Where the heavier nuclei go in HeH₄⁵⁺ as a piece of the body-centred cubic lattice

Sites 1–5 are fixed at (0,1,0), (1,0,1), (2,1,0), (2,3,2) and (3,2,1), in units of 1.8/√3. Arrangement I has He on 1; II has He on 2; III has He on 3; IV has He on 4; V has He on 5. The other sites hold protons. An electron in ℝ³ has H = −½Δ − Σ Zᵢ/rᵢ in atomic units, Zᵢ being the 5 charges and rᵢ its distances to them. How do I, II, III, IV and V rank by the ground energy E, and by E + U with the nuclear repulsion U?

Bounds are rounded outwards (lower ones down, upper ones up). Differences and the percentage come from the printed bounds.

First, each one's point group, its repulsion, and the upper bound from an atomic orbital exp(−Zᵢrᵢ) on the best site:
I (C₁): U = 5/1.8 + 2/√4.32 + 2/√8.64 + 3/√11.88 + 2/3.6 is in [5.846385, 5.846386]. Site 1 feels the potential 1/1.8 + 1/2.08 + 1/3.45 + 1/3.6 ≈ 1.60, and gives E ≤ −3.60.
II (C₁): U = 6/1.8 + 1/√4.32 + 3/√8.64 + 3/√11.88 + 1/3.6 is in [5.983245, 5.983246]. Site 2 feels the potential 2/1.8 + 1/2.94 + 1/3.45 ≈ 1.74, and gives E ≤ −3.73.
III (C₁): U = 6/1.8 + 2/√4.32 + 3/√8.64 + 2/√11.88 + 1/3.6 is in [6.174241, 6.174242]. Site 3 feels the potential 2/1.8 + 1/2.08 + 1/2.94 ≈ 1.93, and gives E ≤ −3.92.
IV (C₁): U = 5/1.8 + 1/√4.32 + 3/√8.64 + 3/√11.88 + 2/3.6 is in [5.705467, 5.705468]. Site 4 feels the potential 1/1.8 + 1/2.94 + 1/3.45 + 1/3.6 ≈ 1.46, and gives E ≤ −3.46.
V (C₁): U = 6/1.8 + 1/√4.32 + 3/√8.64 + 3/√11.88 + 1/3.6 is in [5.983245, 5.983246]. Site 5 feels the potential 2/1.8 + 1/2.94 + 1/3.45 ≈ 1.74, and gives E ≤ −3.73.

By Lieb's monotonicity theorem, E can't fall if none of the 10 distances shrinks. No matching of equal nuclei does that for any two of I, II, III, IV and V.

Write E = −k²/2. Relative to −½Δ + k²/2, each k/rᵢ has the eigenvalue 1/n on the nth shell of Sturmians (hydrogen orbitals with exponent k) about its site. Raising these to 1/(N+1) past shell N can only strengthen the attraction, and dropping them only weaken it, so finite matrices enclose E (Birman–Schwinger). The table has these enclosures, and how many of the 10 pairs they order.
N | I | II | III | IV | V | by E | by E+U | time
2 | [−5.57, −2.42] | [−5.57, −2.50] | [−5.58, −2.56] | [−5.57, −2.29] | [−5.57, −2.46] | 0 | 0 | 0.1 s
4 | [−4.14, −3.14] | [−4.21, −3.29] | [−4.27, −3.51] | [−4.07, −2.97] | [−4.20, −3.27] | 0 | 0 | 0.2 s
6 | [−3.83, −3.46] | [−3.94, −3.62] | [−4.07, −3.83] | [−3.70, −3.29] | [−3.92, −3.60] | 1 | 0 | 0.6 s
9 | [−3.73, −3.60] | [−3.85, −3.74] | [−4.002, −3.921] | [−3.58, −3.43] | [−3.84, −3.72] | 8 | 0 | 7.0 s

N = 9 leaves open I/V, II/V in E, and I/II, I/III, I/IV, I/V, II/III, II/IV, II/V, III/IV, III/V, IV/V in E + U. The ground state is invariant under its point group, and the same shells give a floor ρ under the second invariant level. So an invariant Gaussian trial function with variance σ² has Temple's E ≥ ⟨H⟩ − σ²/(ρ − ⟨H⟩).
I: 565 functions (17 s) give E ≤ ⟨H⟩ ≤ −3.673997 and σ² ≤ 0.000102; with ρ = −2.89, E(I) ≥ −3.673997 − 0.000102/0.783997 ≥ −3.67413.
II: 565 functions (15 s) give E ≤ ⟨H⟩ ≤ −3.805060 and σ² ≤ 0.000116; with ρ = −2.85, E(II) ≥ −3.805060 − 0.000116/0.95506 ≥ −3.80519.
III: 565 functions (17 s) give E ≤ ⟨H⟩ ≤ −3.9699863 and σ² ≤ 0.000124; with ρ = −2.73, E(III) ≥ −3.9699863 − 0.000124/1.2399863 ≥ −3.970087.
IV: 565 functions (20 s) give E ≤ ⟨H⟩ ≤ −3.518428 and σ² ≤ 0.000109; with ρ = −2.9, E(IV) ≥ −3.518428 − 0.000109/0.618428 ≥ −3.51861.
V: 565 functions (16 s) give E ≤ ⟨H⟩ ≤ −3.788039 and σ² ≤ 0.000125; with ρ = −2.89, E(V) ≥ −3.788039 − 0.000125/0.898039 ≥ −3.78818.

With the best bounds above, the differences in E are II − III in [0.16479, 0.16503], V − II in [0.01688, 0.01716], I − V in [0.11390, 0.11419] and IV − I in [0.15538, 0.15571]. So III < II < V < I < IV. The widest enclosure is 0.040% of the least difference between III and IV, 0.4513763. The differences in E + U are II − I in [0.00566, 0.00594], IV − II in [0.00867, 0.00899], V − IV in [0.00802, 0.00835] and III − V in [0.00894, 0.00920]. So I < II < IV < V < III. I beats IV and II beats IV in spite of more repulsion.